The one-dimensional exponential model of [Be–H]³⁺

Two electrons on a continuous line repel by w(r) = exp(−r/2), in atomic units. Fixed nuclei of charges 4 and 1 at x = −0.5 and 0.5 attract each with v(x) = −4 exp(−|x + 0.5|/2) − exp(−|x − 0.5|/2). E is the lowest singlet, and E′ the lowest triplet. Nuclear repulsion is not included.

Bounds, including those on v, orbital energies and Onsager's cost, are rounded outwards (lower ones down, upper ones up). Gaps and the percentage recovered come from the printed numbers.

Cutting the line at ±7 with Neumann conditions can only lower E, and v ≥ −0.179 outside. With one or two electrons out there, their repulsion dropped and the rest bounded as below, the energy is at least −3.500 − 0.179 = −3.679 or −2 × 0.179 = −0.358. So a lower bound for |x| < 7 holds on the whole line, up to −3.679.

At the nuclei, v(−0.5) = −4 − exp(−0.5) = −4.607 and v(0.5) = −4 exp(−0.5) − 1 = −3.426. Inside the cuts, orbitals 1 to 3 have energies of at least −3.500, −2.215, −1.430. Dropping w gives E ≥ −2 × 3.500 = −7.000.

Onsager: w is positive definite, so the two electrons with countercharges 1.2 and 0.5 at −0.5 and 0.5 have energy ≥ 0, self-terms included. In place of their repulsion, v becomes −2.8 exp(−|x + 0.5|/2) − 0.5 exp(−|x − 0.5|/2), at a cost of ½(2 + 1.2² + 0.5²)w(0) + 0.6w(1) ≤ 2.209. The new levels inside the cuts give E ≥ −2 × 2.232 − 2.209 = −6.673, recovering 45% of w's effect (about 0.721).

A preliminary trial state gives E ≤ −6.27. Bazley's inequality w ≥ P[P(w + c)⁻¹P]⁻¹P − c holds for any projection P and shift c > 0. If P keeps the orbital products with energy under the cutoff −6.27 + c, all others stay at or above −6.27, and a finite matrix gives the bound. For the orbitals (1,1) alone, ⟨w⟩ ≈ 0.731 would become 1/0.8299 − 0.5 ≈ 0.705 at c = 0.5. The cutoff −5.77 keeps one singlet and gives −6.295. The best trial state's main configurations in the first eight orbitals have these uncertified weights.
orbitals | energy | in that matrix's lowest state | in the best trial state
(1,1) | −2 × 3.500 = −7.000 | 1.0000 | 0.9949
(1,3) | −3.500 − 1.430 = −4.930 | left out | 0.0029
(2,2) | −2 × 2.215 = −4.430 | left out | 0.0016
all others | – | under 0.0005 | 0.0006

Rayleigh–Ritz with walls at ±7 gives upper bounds, and gaps are relative to w's effect, 0.721.
c | cutoff | Neumann states | lower | upper | gap | time
0.5 | −5.77 | 1 | −6.295 | −6.267 | 3.9% | 40 ms
1.5 | −4.77 | 3 | −6.2823 | −6.2732 | 1.3% | 40 ms
3 | −3.27 | 10 | −6.2799 | −6.2777 | 0.31% | 50 ms
5 | −1.27 | 29 | −6.27936 | −6.27875 | 0.085% | 50 ms
10 | 3.73 | 115 | −6.27917 | −6.27904 | 0.018% | 80 ms
30 | 23.73 | 440 | −6.279125 | −6.279113 | 0.0017% | 0.35 s
At the fixed cutoff 3.73, c = 0.5 gives −6.280123, c = 5 gives −6.279273, c = 10 gives −6.279169 and c = 11 gives only the omitted states' 3.73 − 11 = −7.27. Altogether −6.279125 ≤ E ≤ −6.279113.

The same method encloses the other state.
state | bound without w (inside the cuts) | main orbitals and weight | lower | upper | minus E
lowest triplet | −5.715 | (1,2), 99% | −5.2323473 | −5.2323439 | [1.0467657, 1.0467811]

Moving the two nuclei gives:
distance | nuclear repulsion | that plus E | E′ − E
0.5 | 4w(0.5) = 3.1152 | [−3.38372, −3.38370] | [1.17259, 1.17263]
1 | 4w(1) = 2.4261226 | [−3.853003, −3.852990] | [1.0467657, 1.0467811]
1.5 | 4w(1.5) = 1.8895 | [−4.14310, −4.14307] | [0.93533, 0.93536]
2.5 | 4w(2.5) = 1.1460 | [−4.48418, −4.48415] | [0.85514, 0.85519]
The total falls at each step outwards.